Bose–Hubbard model on the stacked triangular lattice at filling 1/4

Each site of the infinite stacked triangular lattice (triangular layers directly above one another) holds any number of bosons, n = b†b. A site has 6 in-plane bonds and 2 interlayer bonds.
H = −Σ_in-plane K_ij − ¼ Σ_interlayer K_ij + Σ u_i, with K_ij = b_i†b_j + h.c. and u = 4n(n − 1).
Bound e, the lowest energy per site at mean density ⟨n⟩ = 1/4.

Bounds and percentage ranges are rounded outwards (lower ends down, upper ends up). Gaps and other percentages come from the printed numbers.

Anderson's bound writes H as a sum of overlapping cluster Hamiltonians h, each at least its lowest level. A chemical potential handles the density: replacing u by v = u + 6.5n shifts e by 1.625. Each h conserves N = Σ n, so small N can be diagonalized (levels at or near the minimum are rounded down, to certified floors). For the tail of large N, h is bounded by a sum of one-site floors, since ±K_ij ≤ n_i + n_j.
An in-plane bond has h = −K₁₂ + (2/13)(v₁ + v₂). On |1, 1⟩, |2, 0⟩ (symmetrized) it is [2, −2; −2, 42/13]. For N = 0…2 the lowest levels are 0, −0.0001, 0.523. For whole n the floor is (8/13)n² − (8/13)n ≥ 0 on each end, so h ≥ 0 for all N.
An interlayer bond has 1/4 times the h of an in-plane bond.
So e ≥ −1.625 + 3 × (−0.0001) − 0.0001 ≥ −1.626.

For the star of bonds around a site, let h be 0.53u + 2.8n at the centre, plus the mean of 0.43u + 2.41n − 3K over its 6 in-plane neighbours, plus the mean of 0.04u + 0.15n − 0.25K over its 2 interlayer neighbours. For N = 0…6 the lowest levels are 0, −0.136, −0.1896, −0.1902, −0.152, −0.074, 0.046, and none is below 0.209 from there to N = 13. For whole n the floor is 2.12n² − 2.57n ≥ 0.3n − 0.75 on the centre, (43/150)n² − 0.385n ≥ 0.3n − 239/600 on each of 6 tips and 0.08n² − 0.13n ≥ 0.3n − 0.57 on each of 2 tips, so h ≥ 0.3N − 4.28, which is at least −0.08 from N = 14 on. The stars add up to H with u replaced by u + 5.36n, so e ≥ −1.34 − 0.1902 ≥ −1.531.

Trial states bound e from above. The best Gutzwiller product of one-site states that was found has probabilities P(0), P(1), … ≈ 0.763, 0.225, 0.012, <0.001, … with |⟨b⟩| = 0.49. From its unrounded amplitudes, on-site energy 0.1032 and hopping −1.5681 give e ≤ −1.464. Products of clusters of 2 sites, holding 1/6 of the in-plane bonds, give −1.466. Those of 3 sites, holding 1/3 of the in-plane bonds, give −1.467. Those of 4 sites, holding 5/12 of the in-plane bonds, give −1.468.

In the table, a cluster's bonds first have equal weights within a class, each with its share of its ends. Then each u, n and bond gets its own weight. The chemical potential is optimized for every entry. Sectors up to the listed N (lower for a row's smaller clusters) are certified one by one, on symmetric states, which hold the lowest level by Perron–Frobenius. A star's rim is the bonds among its tips. Gaps from the reweighted bounds to −1.468 are relative to T = 1.57, the size of the hopping energy in the cluster product.
clusters | sites | N ≤ | states in the largest sector | e ≥ (equal) | e ≥ (reweighted) | gap | seconds
bonds | 2, 2 | 24 | 13 | −1.626 | −1.626 | 10% | 0.1
triangles + interlayer bonds | 3, 2 | 4 | 4 | −1.626 | −1.626 | 10% | 0.03
two triangles on one bond + interlayer bonds | 4, 2 | 5 | 20 | −1.626 | −1.626 | 10% | 0.05
stars | 9 | 14 | 2964 | −1.535 | −1.530 | 3.9% | 1
stars with their rims | 9 | 14 | 18632 | −1.536 | −1.530 | 3.9% | 7

Once averaged over the lattice's symmetries, a state has the same ⟨n⟩, ⟨u⟩ and ⟨K⟩ throughout each class, and reweighting exploits that. The optimum of the equally weighted stars with their rims has these uncertified averages:
part | averages | its best share of the class's u or K
α: 1 site of degree 8 | ⟨n⟩ = 0.25, ⟨u⟩ = 0.060 | 0.48
β: 6 sites of degree 3 | ⟨n⟩ = 0.25, ⟨u⟩ = 0.053 | 0.48
γ: 2 sites of degree 1 | ⟨n⟩ = 0.14, ⟨u⟩ = 0.019 | 0.04
6 in-plane bonds α–β | ⟨K⟩ = 0.50 | 0.90
2 interlayer bonds α–γ | ⟨K⟩ = 0.37 | 1.00
6 in-plane bonds β–β | ⟨K⟩ = 0.50 | 0.10
After reweighting, ⟨u⟩ = 0.061 on sites, ⟨K⟩ = 0.49 on in-plane bonds and ⟨K⟩ = 0.47 on interlayer bonds. Leaving the weights of n, of u or of the bonds unoptimized gives −1.535, −1.532 or −1.532. With all weights free, also making equivalent sites agree on every P(n) up to n = 4 adds nothing visible. At the reweighted optimum (−1.530) the 9-site cluster has N = 2 and 3 with weights 0.75 and 0.25, and P(n) ≈ 0.758, 0.235, 0.007, <0.001, … on a site of degree 8, against 0.762, 0.226, 0.012, <0.001, … in the cluster product. Thus −1.530 ≤ e ≤ −1.468, and the Gutzwiller bound is too high by 0.25% to 4.3% of T.

With the hopping scaled by s, using reweighted stars:
s | e ≥ | Gutzwiller e ≤ | its largest |⟨b⟩|
1/4 | −0.362 | −0.330 | 0.47
1/2 | −0.743 | −0.694 | 0.48
3/4 | −1.134 | −1.075 | 0.49
5/4 | −1.929 | −1.858 | 0.49
3/2 | −2.330 | −2.256 | 0.50
2 | −3.134 | −3.055 | 0.50
As e is concave in s, the true hopping energy at s = 1 is at least (−3.134 + 1.468)/1 = −1.666 and at most (−1.468 + 0.362)/0.75 < −1.474.